A Delsarte–Yudin test of a Reed–Solomon code of length 5 and dimension 3 over GF(5) as a ground state of 1/(r² + 1) on S¹⁹

N = 125 classical particles lie on the unit sphere in ℝ²⁰, and r is the chord between two. The energy E sums 1/(r² + 1) over all 7750 pairs, and E₀ is its minimum. The candidate is the values of all polynomials of degree below 3 over GF(5) at 5 fixed points, with each symbol replaced by a vertex of a regular simplex in ℝ⁴ centred at 0 and the whole vector normalized.

Bounds are rounded outwards (lower ones down, upper ones up). Unlike other decimals, differences from a bound (also as percentages) use its printed value.

Words that differ in w places have the inner product 1 − (1/4)w. Any 3 symbols determine a word, so inclusion–exclusion counts its partners as 40 at w = 3, 40 at w = 4, 44 at w = 5.

With t = x·y = 1 − r²/2, a pair has f(t) = 1/(3 − 2t). The zonal polynomials of S¹⁹ are P₁ = t, P₂ = (20t² − 1)/19, P₃ = (22t³ − 3t)/19, P₄ = (176t⁴ − 44t² + 1)/133, P₅ = (208t⁵ − 80t³ + 5t)/133, … Decimals are calculated from unrounded values, and then rounded.
t | partners n | f | P₂ | P₃ | P₄ | P₅
−1/4 | 44 | 2/7 | 1/76 | 13/608 | −17/2128 | −13/8512
0 | 40 | 1/3 | −1/19 | 0 | 1/133 | 0
1/4 | 40 | 2/5 | 1/76 | −13/608 | −17/2128 | 13/8512
So E/N = ½ Σ n f = 440/21. The candidate's structure factors S_k = 1 + Σ n P_k are S₁ = 0, S₂ = 0, S₃ = 165/152, S₄ = 335/532, S₅ = 2115/2128, so it's a 2-design. Any configuration's S_k are sums of squares, and for h = Σ c_k P_k,
2E/N = 125c₀ − h(1) + Σ n (f − h) + Σ_(k≥1) c_k S_k.
A bound needs h ≤ f and c₁, c₂, … ≥ 0.

Interpolating f at its own −1/4, −1/4, 0, 0, 1/4, 1/4 gives Newton coefficients 2/7, 8/49, 16/147, 32/441, 128/2205, 512/11025, and h = 22989/67375 + (4106/17325) P₁ + (2888/18375) P₂ + (17632/175175) P₃ + (304/5775) P₄ + (608/20475) P₅. It proves E₀/N ≥ 20.8664, and misses the candidate by (c₃S₃ + c₄S₄ + c₅S₅)/2 ≈ 0.0860.

In an ideal 3-design, the 124 partners would have Σt = −1, Σt² = 21/4, Σt³ = −1. Gauss quadrature puts them at the roots of 416t² + 76t − 17, that is at −0.3132, 0.1305, with weights 38.72, 85.28. Let h touch f nearby. The divided differences of f at −1/3, −1/3, 1/7, 1/7 are
order 0: 3/11, 3/11, 7/19, 7/19
order 1: 18/121, 42/209, 98/361
order 2: 252/2299, 588/3971
order 3: 3528/43681
Newton's products expand as
t + 1/3 = 1/3 + P₁
(t + 1/3)² = 29/180 + (2/3) P₁ + (19/20) P₂
(t + 1/3)²(t − 1/7) = 13/1260 + (211/1386) P₁ + (209/420) P₂ + (19/22) P₃
So h = 74434/218405 + (112498/480491) P₁ + (1659/11495) P₂ + (1764/25289) P₃. The slack f − h = (3528/43681)(t + 1/3)²(t − 1/7)²/(3/2 − t) is nonnegative on [−1, 1). Hence E₀/N ≥ (125c₀ − h(1))/2 = (125 × 74434/218405 − 34465/43681)/2, and
20.9059 ≤ E₀/N ≤ 20.9524.

These bounds differ by 0.0465, which is 23% of the 0.204 saved over random positions. Of the slack, 2.3% comes from t = −1/4, 5.3% from t = 0, 10.9% from t = 1/4 and 81.5% from S₃. The candidate is not a ground state: numerical descent reaches a verified E/N ≤ 20.9099, which is below the candidate's E/N by 0.0425, or 91% of the gap. So 20.9059 ≤ E₀/N ≤ 20.9099.

Lower degrees give 20.55 (degree 1, contacts at −0.008) and 20.79 (degree 2, contacts at −1, 0.035).